Two equal rooms joined by two doors

The hard box 0 < x < 14, 0 < y < 4 has a thin hard wall at x = 7, open for 0 < y < 1 and 2 < y < 3. Bound the lowest levels of the continuum −∇².

Bounds, including those on the lowest level's shift, are rounded outwards (lower ones down, upper ones up). Gaps and the shift come from the printed numbers.

Without the wall, the first levels are 53π²/784 = 0.6672 and 65π²/784 = 0.81827. With the doors shut, the first is 65π²/784 = 0.81827. At energy E, the mode sin qy with q = mπ/4 has κ = √(q² − E), and with unit value at the wall and zero at both ends, its slope drops there by D = 2κ coth 7κ.

Weinstein's method lowers the levels by relaxing ψ = 0 on the wall to the single condition ∫gψ dy = 0. Take g = 7 on (1, 1.25), 6 on (1.25, 1.75), 12 on (1.75, 2), 10 on (3, 3.25) and 2 on (3.25, 4), so that G = ∫g sin qy dy = [7 cos(q) − cos(5q/4) + 6 cos(7q/4) − 12 cos(2q) + 10 cos(3q) − 8 cos(13q/4) − 2 cos(4q)]/q. At E = 0.804:

m | κ | D | G | G²/D ≤
1 | 0.432608i | −7.601 | 9.098 | −10.88
2 | 1.2897 | 2.579 | 1.132 | 0.50
3 | 2.179 | 4.358 | 0.088 | 0.01
4 | 3.011 | 6.022 | −6.491 | 7.00
5 | 3.8233 | 7.647 | 0.272 | 0.01
6 | 4.6263 | 9.253 | 3.007 | 0.98
7 | 5.424 | 10.85 | −2.052 | 0.39
8 | 6.219 | 12.44 | 0.477 | 0.02
9 | 7.011 | 14.02 | 1.562 | 0.18
10 | 7.803 | 15.61 | 0.742 | 0.04

The later terms add at most 1.72, for a total of at most −0.03. A negative total means that the constraint removes the one level below E, so λ₁ ≥ 0.804. From above, let ψ solve −∇²ψ = Eψ in each room. Across the doors it is piecewise linear, with 0 at the ends and 1 at 0.5 and 3 at 2.5. Its transform is F = [4 sin(q/2) − 2 sin(q) − 6 sin(2q) + 12 sin(5q/2) − 6 sin(3q)]/q². At E = 0.81:

m | κ | D | F | F²D ≤
1 | 0.439488i | −13.467 | 1.5570 | −32.64
2 | 1.2874 | 2.575 | −0.6715 | 1.17
3 | 2.1775 | 4.355 | −0.100 | 0.05
4 | 3.010 | 6.020 | 1.6211 | 15.83
5 | 3.8225 | 7.645 | −0.080 | 0.05
6 | 4.6256 | 9.251 | −0.4349 | 1.75
7 | 5.424 | 10.85 | 0.803 | 7.00
9 | 7.011 | 14.02 | −0.4858 | 3.31
10 | 7.802 | 15.60 | 0.157 | 0.39
11 | 8.592 | 17.18 | 0.017 | 0.01

The modes that the table skips have F = 0. The later terms add at most 1.45, for a total of at most −1.63. This has the sign of ∫|∇ψ|² − Eψ², so λ₁ ≤ 0.81. With several functions of each kind the sums become matrices, whose negative eigenvalues count the levels. The first row below starts afresh, with a constant g on each piece of wall and a single hat function in each door, and later rows subdivide these, most finely near the wall's tips. Levels that the first row already fixes to within 0.05% are left out.

functions g, ψ | λ₁ | λ₃ | λ₅ | λ₁'s gap/shift | time
2, 2 | 0.8000 to 0.8096 | 1.347 to 1.387 | 2.248 to 2.346 | 77% | 0.1 s
7, 5 | 0.8041 to 0.8075 | 1.365 to 1.379 | 2.295 to 2.326 | 27% | 0.1 s
14, 12 | 0.80529 to 0.80612 | 1.369 to 1.374 | 2.306 to 2.314 | 6.6% | 0.2 s
31, 29 | 0.805659 to 0.805722 | 1.371 to 1.372 | 2.309 to 2.311 | 0.50% | 0.3 s

The shift of λ₁ from the shut room is 0.01254 to 0.01262, and the table divides by the first. This shift is also the splitting from the lowest odd state, since that ignores the doors.